Lowest level of a quantum-well structure with 150 meV barriers

In this cross-section the outer rectangles reach to infinity. The inner columns are 4, 6 and 8 nm wide, and the inner rows, from the top, 6, 6 and 5 nm high.

  1    2    3    4    5
 [6]  [7]  [8]   9   10
 11  [12] [13] [14]  15
[16] [17]  18  [19]  20
 21   22   23   24   25

Brackets mark the well material, with V = 0 and effective mass m = 0.067. Elsewhere V = 150 meV and m = 0.084. Bound the lowest level E of −∇·c∇ + V in the plane, where c = (38.1/m) meV·nm², and its binding energy below the continuum of the quantum wells. Then bound the probabilities of some well-occupied rectangles.

Bounds, including those on the binding energy and probabilities, are rounded outwards (lower ones down, upper ones up). Gaps, binding energies and the probabilities' ranges come from the printed bounds.

In meV and nm, c = 568.7 in the well and 453.6 outside. Motion along any one column or row costs at least that line's one-dimensional lowest level ε.

line | well widths | ε ≥
column 1, 6, 11, 16, 21 | 6 nm and 5 nm | 50.3
column 2, 7, 12, 17, 22 | 17 nm | 12.2
column 3, 8, 13, 18, 23 | 12 nm | 20.8
column 4, 9, 14, 19, 24 | 11 nm | 23.5
column 5, 10, 15, 20, 25 | no well | 150
row 1, 2, 3, 4, 5 | no well | 150
row 6, 7, 8, 9, 10 | unbounded | 0
row 11, 12, 13, 14, 15 | 18 nm | 11.1
row 16, 17, 18, 19, 20 | unbounded and 8 nm | 0
row 21, 22, 23, 24, 25 | no well | 150

The outermost lines put the continuum's edge between 50.3562 and 50.3563. With ε as the potential along the other axis, and the smaller c throughout, the adiabatic bound is E ≥ 27.5 by columns and 16.3 by rows. Hard walls around a 10×12 nm rectangle give E ≤ 568.7×61π²/3600 ≤ 95.2, too high to show binding.

Hersch's method gives each shared border its own number p, and adds p∫ψ² over that border to the energy on one side and −p∫ψ² on the other, which changes nothing in total. Each rectangle then separates into intervals with these Robin coefficients at their ends (c∂ψ/∂n + pψ = 0), and E is at least the lowest rectangle's level. The table gives each interval's two coefficients and its ground state, with rounded constants and coordinates measured within the rectangle, and adds up the exact levels, each rounded down.

rectangle | x ends: ground state | y ends: ground state | level ≥
1 | (open, −45): exp(0.0992x) | (−225, open): exp(−0.496y) | 150 − 4.5 − 111.7 = 33.8
2 | (45, −5): cos(0.137x − 0.63) | (−235, open): exp(−0.518y) | 150 + 8.4 − 121.8 = 36.6
3 | (5, 180): sin(0.195(6−x) + 0.46) | (−245, open): exp(−0.540y) | 150 + 17.2 − 132.4 = 34.8
4 | (−180, 155): cosh(0.397(8−x) + 1.3) | (−140, open): exp(−0.309y) | 150 − 71.5 − 43.3 = 35.2
5 | (−155, open): exp(−0.342x) | (−170, open): exp(−0.375y) | 150 − 53.0 − 63.8 = 33.2
6 | (open, −80): exp(0.141x) | (140, 225): cos(0.280y − 0.72) | −11.3 + 44.4 = 33.1
7 | (80, −20): cos(0.137x − 0.80) | (10, 235): sin(0.201(6−y) + 0.45) | 10.6 + 22.9 = 33.5
8 | (20, 165): cos(0.194x − 0.18) | (−30, 245): sin(0.150(6−y) + 0.33) | 21.3 + 12.7 = 34.0
9 | (−165, 110): cosh(0.364(8−x) + 0.80) | (−160, 140): cosh(0.353(6−y) + 1.3) | 150 − 60.2 − 56.7 = 33.1
10 | (−110, open): exp(−0.243x) | (−200, 170): cosh(0.441(6−y) + 1.3) | 150 − 26.7 − 88.4 = 34.9
11 | (open, −165): exp(0.364x) | (−95, −140): cosh(0.349y − 0.69) | 150 − 60.1 − 55.2 = 34.7
12 | (165, −15): cos(0.206x − 0.95) | (95, −10): cos(0.129y − 0.91) | 24.2 + 9.5 = 33.7
13 | (15, 40): cos(0.122x − 0.21) | (185, 30): sin(0.208y + 0.57) | 8.5 + 24.6 = 33.1
14 | (−40, 245): sin(0.0860(8−x) + 0.20) | (65, 160): cos(0.227y − 0.47) | 4.2 + 29.2 = 33.4
15 | (−245, open): exp(−0.540x) | (5, 200): sin(0.200(6−y) + 0.43) | 150 − 132.4 + 18.1 = 35.7
16 | (open, −90): exp(0.158x) | (225, 95): cos(0.291y − 0.94) | −14.3 + 48.2 = 33.9
17 | (90, 90): cos(0.267x − 0.53) | (255, −95): sinh(0.113y + 0.26) | 40.6 − 7.3 = 33.3
18 | (−90, −100): cosh(0.296x − 0.81) | (165, −185): cosh(0.409y + 1.4) | 150 − 39.7 − 75.8 = 34.5
19 | (100, 245): sin(0.221(8−x) + 0.47) | (250, −65): sin(0.0977y + 0.22) | 27.7 + 5.4 = 33.1
20 | (−245, open): exp(−0.540x) | (165, −5): sin(0.202y + 0.51) | 150 − 132.4 + 18.4 = 36.0
21 | (open, −35): exp(0.0772x) | (open, −225): exp(0.496y) | 150 − 2.8 − 111.7 = 35.5
22 | (35, 120): cos(0.266x − 0.28) | (open, −255): exp(0.562y) | 150 + 32.1 − 143.4 = 38.7
23 | (−120, −130): cosh(0.352x − 0.98) | (open, −165): exp(0.364y) | 150 − 56.3 − 60.1 = 33.6
24 | (130, 160): sin(0.234(8−x) + 0.59) | (open, −250): exp(0.551y) | 150 + 24.8 − 137.8 = 37.0
25 | (−160, open): exp(−0.353x) | (open, −165): exp(0.364y) | 150 − 56.5 − 60.1 = 33.4

Hence E ≥ 33.1, set by rectangles 6, 9, 13 and 19. Subdividing tightens this. Each row below uses the optimal p on its grid for the lower bound, and Rayleigh–Ritz with piecewise biquadratic functions for the upper one. Those end in exponential tails.

parts per inner side | per open side | numbers p | lower | upper | gap/binding | time
1 | 1 | 40 | 33.60 | 35.91 | 15% | 9 ms
2 | 2 | 180 | 34.40 | 35.01 | 3.9% | 20 ms
4 | 4 | 760 | 34.74 | 34.89 | 0.97% | 70 ms
8 | 8 | 3120 | 34.838 | 34.875 | 0.24% | 0.3 s
16 | 17 | 13284 | 34.8646 | 34.8737 | 0.059% | 1.6 s

It binds by 15.4825 to 15.4917 meV (the table divides by the first), where the adiabatic bound allows 22.9 and the certificate 17.3.

Add a potential ±v where the ground state has probability P. As a trial state it gives E(±v) ≤ E ± vP, so with E ≤ 34.8737, Hersch's lower bounds on E(+v) and E(−v) confine P.

place | v | E(+v) ≥ | E(−v) ≥ | proved range of P | best trial state
13 | 2 | 35.3328 | 34.3311 | 22.9% to 27.2% | 25.0%
8 | 2 | 35.1714 | 34.4942 | 14.8% to 19.0% | 16.9%
12 | 5 | 35.4266 | 34.2071 | 11.0% to 13.4% | 12.2%
14 | 2 | 35.0726 | 34.5868 | 9.9% to 14.4% | 12.1%
the barrier | 5 | 35.2465 | 34.4167 | 7.4% to 9.2% | 8.3%